Ising model on the breathing kagome lattice: how to share the energy among clusters

The infinite breathing kagome lattice has sites (0,0), (2,0), (0,2), repeated with periods (5,0) and (0,5), with metric R² = x² + xy + y². Each site has a spin σ = ±1, and H = Σ J σᵢσⱼ, counting each pair once, with couplings labelled by symmetry class.

class | R² | example | pairs per site
1 | 4 | (0,0) to (2,0) | 1
2 | 9 | (−3,0) to (0,0) | 1
3 | 19 | (−3,0) to (0,2) | 2
4 | 25 | (0,0) to (5,0) | 2

Bound the ground-state energy per site, E₀, for (J₁, J₂, J₃, J₄) = (3, 2, 3, 3), (10, 11, 4, 1) and (5, 1, 3, −1).

With spatial averages C = ⟨σᵢσⱼ⟩, the energy per site is E = J₁C₁ + J₂C₂ + 2J₃C₃ + 2J₄C₄. If a cluster's energy ε averages to E over its symmetry images, then E₀ ≥ min ε. Equal shares divide each coefficient by the number of such terms in the cluster. Optimized shares, from a linear program, move weight between terms that are congruent under the lattice's symmetries. Consistent marginals also allow differences of congruent products that are not in H, which average to zero too. Every bound is checked exactly on all states. The clusters need not be nested, and a site's letter also stands for its value.

sites | cluster | terms in C₁, C₂, C₃, C₄ | states up to symmetry
4 | a (0,−3), b (−3,0), c (2,0), d (0,2) | 1, 1, 2, 2 | 10
5 | a (0,−3), b (−3,0), c (0,0), d (2,0), e (0,2) | 3, 3, 2, 2 | 20
7 | a (0,−5), b (0,−3), c (−5,0), d (−3,0), e (0,0), f (2,0), g (0,2) | 5, 3, 4, 4 | 72
9 | a (0,0), b (2,0), c (5,0), d (7,0), e (0,2), f (5,2), g (0,5), k (2,5), l (0,7) | 9, 3, 6, 6 | 104
12 | a (5,−3), b (0,0), c (2,0), d (5,0), e (7,0), f (0,2), g (5,2), k (−3,5), l (0,5), m (2,5), o (5,5), p (0,7) | 9, 9, 12, 12 | 752

The 5-site cluster can be checked by hand. The table below lists its states up to symmetry and a flip of all spins, with their sums of the terms in C₁, C₂, C₃, C₄, and their energies.
For (3, 2, 3, 3), equal shares for (C₁, C₂, C₃, C₄) are (1, 2/3, 3, 3), which gives ε₁ ≥ −11. Adding (5/2)de − (5/4)(cd + ce) − (11/12)(ac + bc) + (11/6)ab, which averages to 0, gives ε₁′ ≥ −6.
For (10, 11, 4, 1), equal shares are (10/3, 11/3, 4, 1), which gives ε₂ ≥ −13. Adding −2de + (cd + ce) + (ac + bc) − 2ab, which averages to 0, gives ε₂′ ≥ −9.
For (5, 1, 3, −1), equal shares are (5/3, 1/3, 3, −1), which gives ε₃ ≥ −10. Adding −(8/9)de + (4/9)(cd + ce) + (4/3)(ac + bc) − (8/3)ab, which averages to 0, gives ε₃′ ≥ −58/9.

abcde | sums of its terms | 3ε₁ | 2ε₁′ | 3ε₂ | 3ε₂′ | 3ε₃ | 9ε₃′
+++++ | 3, 3, 2, 2 | 51 | 34 | 93 | 93 | 30 | 90
++++− | −1, 3, 0, 0 | 3 | −3 | 23 | 29 | −2 | 2
+++−− | −1, 3, −2, −2 | −33 | −12 | −7 | −19 | −14 | −58
++−++ | −1, −1, 2, 2 | 31 | 38 | 9 | −15 | 6 | −46
++−+− | −1, −1, 0, 0 | −5 | −1 | −21 | −27 | −6 | −58
++−−− | 3, −1, −2, −2 | −29 | −12 | −11 | −23 | 2 | −42
+−+++ | 3, −1, 0, 0 | 7 | 1 | 19 | 25 | 14 | 66
+−++− | −1, −1, 2, −2 | −5 | −12 | −3 | 9 | 18 | 86
+−+−+ | −1, −1, −2, 2 | −5 | −12 | −39 | −27 | −30 | −58
+−+−− | −1, −1, 0, 0 | −5 | 3 | −21 | −27 | −6 | −10

For (3, 2, 3, 3), take σ = −1 only where x − y ≡ 0, 2, 8, 10, 13, 17 mod 20 (12-site cell). Its moments (C₁, C₂, C₃, C₄) are (0, 0, −1/3, −2/3), so E₀ ≤ −6. The table gives a lowest state of each cluster under equal shares, and its lower bounds. Gaps, in brackets, are relative to the ordering energy (a uniformly random configuration’s energy minus this one’s), 6. Consistent marginals gain nothing over optimized shares on these clusters. An entry “same” repeats the bound to its left.

sites | lowest state | equal | optimized
4 | ++−− | −7 (17%) | same
5 | +++−− | −11 (83%) | −6
7 | +−+−−++ | −59/5 (97%) | −6
9 | ++−−++−+− | −25/3 (39%) | −7 (17%)
12 | +++−−−−−−+++ | −67/9 (24%) | −6

So E₀ = −6. On 5 sites equal shares pick +++−−, which, averaged over the cluster's symmetries, gives ⟨cd⟩ = −1 but ⟨de⟩ = 1, although these are congruent.

For (10, 11, 4, 1), take σ = −1 only where 2x + y ≡ 0, 2, 5 mod 10 (6-site cell). Its moments are (−1/3, −1/3, −1/3, 1/3), so E₀ ≤ −9. Gaps, in brackets, are relative to the ordering energy, 9. Consistent marginals gain nothing over optimized shares on these clusters.

sites | lowest state | equal | optimized
4 | +−−+ | −27 (200%) | same
5 | +−+−+ | −13 (44%) | −9
7 | +−+−++− | −38/3 (41%) | −9
9 | ++−+−−++− | −47/3 (74%) | −11 (22%)
12 | ++−+−−+++−+− | −9 | same

So E₀ = −9. On 5 sites equal shares pick +−+−+, which gives ⟨ab⟩ = −1 but ⟨ac⟩ = 0.

For (5, 1, 3, −1), take σ = −1 only where x ≡ 2 mod 5 (3-site cell). Its moments are (−1/3, −1/3, −1/3, 1), so E₀ ≤ −6. Gaps, in brackets, are relative to the ordering energy, 6. Consistent marginals gain nothing over optimized shares on these clusters.

sites | lowest state | equal | optimized
4 | +−−+ | −14 (133%) | same
5 | +−+−+ | −10 (67%) | −58/9 (7.4%)
7 | +−+−++− | −22/3 (22%) | −58/9 (7.4%)
9 | ++++−−++− | −6 | same
12 | ++−+−++−+−++ | −6 | same

So E₀ = −6.

The linear programs for the two largest clusters took 0.06 s on 9 sites and 0.3 s on 12 sites.